Critical couplings of the tail 1/r¹⁰ outside a hard core, from Birman–Schwinger traces

In the continuum in three dimensions, H = −∇² − g v(r) (ħ = 1, mass ½), with v(r) = 1/r¹⁰ outside a hard core at r = 1, where the wavefunction vanishes. Bound states with ℓ = 0 appear at couplings g₁ < g₂ < …. Bound the first two from the sums Tₙ = Σⱼ gⱼ⁻ⁿ, then repeat for ℓ = 1 and for ℓ = 2.

Bounds are rounded outwards (lower ones down, upper ones up). Percentages come from the printed numbers.

At zero energy the decaying radial function is f/r, with f″ = −g v f and f(∞) = 1. It fits the core when the Jost function D(g) = f(1) vanishes. In f = Σ(−g)ⁿfₙ, with f₀ = 1, the step from v fₙ to fₙ₊₁ turns r^(−p) into r^(2−p)/((p − 2)(p − 1)). With D = Σ(−g)ⁿdₙ:

v f₀ = 1/r¹⁰
f₁ = 1/(72r⁸)
d₁ = 1/72 ≈ 0.01388889
v f₁ = 1/(72r¹⁸)
f₂ = 1/(19584r¹⁶)
d₂ = 1/19584 ≈ 0.00005106209
v f₂ = 1/(19584r²⁶)
f₃ = 1/(11750400r²⁴)
d₃ = 1/11750400 ≈ 8.510349×10⁻⁸
d₄ = 1/12408422400, d₅ = 1/20349812736000, d₆ ≈ 2.089307×10⁻¹⁷

Decimals are shown rounded, and later steps use unrounded values. D is the determinant Π(1 − g/gⱼ) of a positive kernel, so T₁ = d₁, T₂ = d₁T₁ − 2d₂, and so on by Newton's identities:

T₂ = 1/5184 − 1/9792 = 1/11016 ≈ 0.00009077705
T₃ = 1/793152 − 1/1410048 + 1/3916800 = 1/1239300 ≈ 8.069071×10⁻⁷
T₄ = 1/89229600 − 1/215737344 + 1/846028800 − 1/3102105600 = 31/4171483800 ≈ 7.431408×10⁻⁹
T₅ ≈ 6.886348×10⁻¹¹, T₆ ≈ 6.388859×10⁻¹³

Positivity means Tₙ^(−1/n) < g₁ < Tₙ₋₁/Tₙ. By Bonferroni's inequalities, the first zero of D cut off at order n is a lower bound for odd n and an upper one for even n. A validated node count gives 107.754409 < g₁ < 107.754410, and brackets give each printed bound's relative error, from the middle of that interval.

n | Tₙ^(−1/n) | Tₙ₋₁/Tₙ | zero at order n
1 | 72 (33%) | none | 72 (33%)
2 | 104.9 (2.6%) | 153 (42%) | none
3 | 107.41 (0.32%) | 112.5 (4.4%) | 106.0 (1.6%)
4 | 107.704 (0.047%) | 108.59 (0.78%) | 107.88 (0.12%)
5 | 107.7462 (0.0076%) | 107.92 (0.15%) | 107.7486 (0.0054%)
6 | 107.7530 (0.0013%) | 107.787 (0.030%) | 107.75461 (0.00019%)

Four traces also define a 2×2 Ritz problem, (T₁ − gT₂)(T₃ − gT₄) = (T₂ − gT₃)², or g² − 1275g + 126225 = 0. Its roots G₁ ≈ 108.1785 and G₂ ≈ 1166.82 give g₁ ≤ 108.18, 2.0 times closer than T₃/T₄, and g₂ ≤ 1167. Taking G₂⁻⁴ ≈ 5.39×10⁻¹³ out of T₄ raises that trace's bound from 107.7040 to g₁ ≥ 107.7060, which removes 4.0% of its error. Taking G₁⁻² ≈ 0.000085451 out of T₂ gives g₂ ≥ 433, which is 17% below the node count's g₂ ≈ 522.46.

For ℓ = 1, the divisor is (p − 2)(p + 1):
v f₀ = 1/r¹⁰
f₁ = 1/(88r⁸)
d₁ = 1/88 ≈ 0.01136364
v f₁ = 1/(88r¹⁸)
f₂ = 1/(26752r¹⁶)
d₂ = 1/26752 ≈ 0.00003738038
v f₂ = 1/(26752r²⁶)
f₃ = 1/(17335296r²⁴)
d₃ = 1/17335296 ≈ 5.768578×10⁻⁸
d₄ = 1/19415531520
T₂ = 1/7744 − 1/13376 = 1/18392 ≈ 0.00005437147
T₃ = 1/1618496 − 1/2354176 + 1/5778432 = 1/2731212 ≈ 3.661378×10⁻⁷
T₄ = 1/240346656 − 1/492022784 + 1/1525506048 − 1/4853882880 = 103/39957631560 ≈ 2.577730×10⁻⁹
Then g² − 1539g + 197505 = 0, so 140.34 ≤ g₁ ≤ 141.31 and, from T₂, 482 ≤ g₂ ≤ 1398.

For ℓ = 2, the divisor is (p − 2)(p + 3):
v f₀ = 1/r¹⁰
f₁ = 1/(104r⁸)
d₁ = 1/104 ≈ 0.009615385
v f₁ = 1/(104r¹⁸)
f₂ = 1/(34944r¹⁶)
d₂ = 1/34944 ≈ 0.00002861722
v f₂ = 1/(34944r²⁶)
f₃ = 1/(24321024r²⁴)
d₃ = 1/24321024 ≈ 4.111669×10⁻⁸
d₄ = 1/28796092416
T₂ = 1/10816 − 1/17472 = 1/28392 ≈ 0.00003522119
T₃ = 1/2952768 − 1/3634176 + 1/8107008 = 1/5351892 ≈ 1.868498×10⁻⁷
T₄ = 1/556596768 − 1/992130048 + 1/2529386496 − 1/7199023104 = 113/108118922184 ≈ 1.045145×10⁻⁹
Then g² − 1827g + 292929 = 0, so 175.88 ≤ g₁ ≤ 177.6 and, from T₂, 533 ≤ g₂ ≤ 1650.

In these two cases node counts give g₁ ≈ 140.46 and 176.10, and g₂ ≈ 594.52 and 669.52, so g₂/g₁ goes from 4.85 to 4.23 and 3.80. Bargmann's 1/T₁ now falls short of g₁ by 37% and 41%, and T₂^(−1/2) by 3.4% and 4.3%. Since 177.6 < 433, the first ℓ = 2 level binds before the second ℓ = 0 level.